Pairing of 36 active electrons in shells of a spherical metal cluster: quasi-spin bounds

Above 16 frozen levels, the model keeps three levels (4s, 1k, 2h) at ε = 0, 0.6, 1 (in model units), with room for Ω = 1, 17, 11 time-reversed pairs. All 36 electrons are paired (seniority 0). With p_j pairs in level j, and S₊ = Σ S_j₊ creating a pair in any state,
H = 1.2 p₂ + 2 p₃ − G S₊S₋, G = 0.03.
Bound the lowest energy E in this sector.

Bounds are rounded outwards (lower ones down, upper ones up), and the terms that go into them to the safe side. Gaps come from the printed numbers, unless stated otherwise.

The levels are quasi-spins 1/2, 17/2, 11/2, with S_j₊S_j₋ = p_j(Ω_j − p_j + 1). The Fermi sea p = (1, 17, 0) gives E ≤ 20.4 − 0.03·(1·1 + 17·1) = 19.86. The total quasi-spin is ≤ 29/2, so its Casimir gives S₊S₋ ≤ 18·12 = 216 and E ≥ 20.4 − 0.03·216 = 13.92. The state φ that attains 216 fills each level to 18/29, and has energy (18/29)·42.4 − 6.48 ≤ 19.838.

Schur complement. The state φ draws 18 of 29 places without replacement, so its energy variance is (18·11/28)·[68.48/29 − (42.4/29)²] ≤ 1.5822. Orthogonal to φ the quasi-spin is ≤ 27/2, so S₊S₋ ≤ 17·11 and H ≥ 20.4 − 0.03·187 = 14.79. With φ's energy rounded down, the lower root of (19.8372 − E)(14.79 − E) = 1.5822 gives E ≥ 14.493.

Pair vibrations (RPA). Close the lowest two levels, with 18 pairs and energy 20.4. Let b = S_j₋/√Ω_j above and S_j₊/√Ω_j below. Then b†b is at most the number of excitations and [b, b†] ≤ 1, so Bogoliubov's sum of squares for true bosons, if stable, still bounds H from below. Give the bosons the coupling 0.014, and bound the other 0.016 of G by the Casimir. The modes solve
1/z + 17/(z − 1.2) + 11/(2 − z) = 1/0.014.
At z = 1.5825 the left side is at most 0.632 + 44.445 + 26.348 < 1/0.014, so this chemical potential is stable, and the roots below that are ≤ 0.0125 and 1.5825. Their shifts from the closed levels give the zero-point energy, so E ≥ 20.4 − (0.0125 − 0) − (1.5825 − 1.2) − 0.016·216 ≥ 16.549.

Cauchy–Schwarz. Here the hole ordering S₊S₋ = S₋S₊ + 7 does better. With weights w = 0.017, 0.548, 0.435 of sum 1, S₋S₊ ≤ Σ S_j₋S_j₊/w_j, so H ≥ Σ f_j(p_j) − 0.21 with convex f_j:
f₁ = −(0.03/0.017)(p + 1)(1 − p), increments 1.765
f₂ = 1.2 p − (0.03/0.548)(p + 1)(17 − p), increments 0.379, 0.488, 0.598, 0.707, …, 2.131
f₃ = 2 p − (0.03/0.435)(p + 1)(11 − p), increments 1.379, 1.517, 1.655, 1.793, …, 2.759
The 18 smallest increments end at 1.793 (next: 1.802) and give p = (1, 13, 4), so E ≥ 0 + 12.5343 + 5.5862 − 0.21 ≥ 17.910.

Two-level pieces. Write H as a sum of two pieces, each with one step of the spectrum and a share of G, so that E is at least the sum of their minima. With q pairs above level k, a piece is tridiagonal in q, for two quasi-spins that Perron–Frobenius makes maximal.
k | piece | quasi-spins | q | lowest ≥
1 | 1.2 q − 0.00003 S₊S₋ | 1/2, 14 | 17 to 18 | 20.3938
2 | 0.8 q − 0.02997 S₊S₋ | 9, 11/2 | 0 to 11 | −2.2905
Piece 1 has diagonal (20.39385, 21.59406) and off-diagonal −0.00003·(√198). Shifted by −20.3938, its pivots are 5.00×10⁻⁵, 1.2 > 0.
Summing both, E ≥ 18.103.

The projected BCS state (S₁₊ + 0.41 S₂₊ + 0.15 S₃₊)¹⁸|0⟩/18! has a squared norm of about 6.00×10⁻¹¹, the t¹⁸ coefficient of (1 + t) (1 + 0.1681 t)¹⁷ (1 + 0.0225 t)¹¹. It has ⟨p⟩ ≈ 0.960, 13.5, 3.53 and, from unrounded values, Σ 2ε_j⟨p_j⟩ ≤ 23.27382 and ⟨S₊S₋⟩ ≥ 168.5184, so E ≤ 23.27382 − 0.03·168.5184 ≤ 18.2183. Barta's least and greatest local energies Hψ/ψ for a converged ψ > 0 (23 components, 10 ms) give 18.2143 ≤ E ≤ 18.2144, with ⟨p⟩ ≈ 0.961, 13.6, 3.45. That upper bound is a gain of 1.6456 on the sea, of which this projected state misses 0.24%.

The column G = 0.03 gives the gap from each lower bound above to 18.2144, as a share of that gain. The other two use their own gains, and retuned, unrounded bounds.
method | G = 0.0075 | G = 0.03 | G = 0.12 | time
Casimir | 8051% | 261% | 30% | <1 ms
Schur | 8313% | 226% | 14% | <1 ms
bosons | 3.8% | 101% | 15% | 20 ms
Cauchy–Schwarz | 0.48% | 18% | 9.0% | 0.1 s
two-level pieces | 5.4% | 6.8% | 1.2% | 10 ms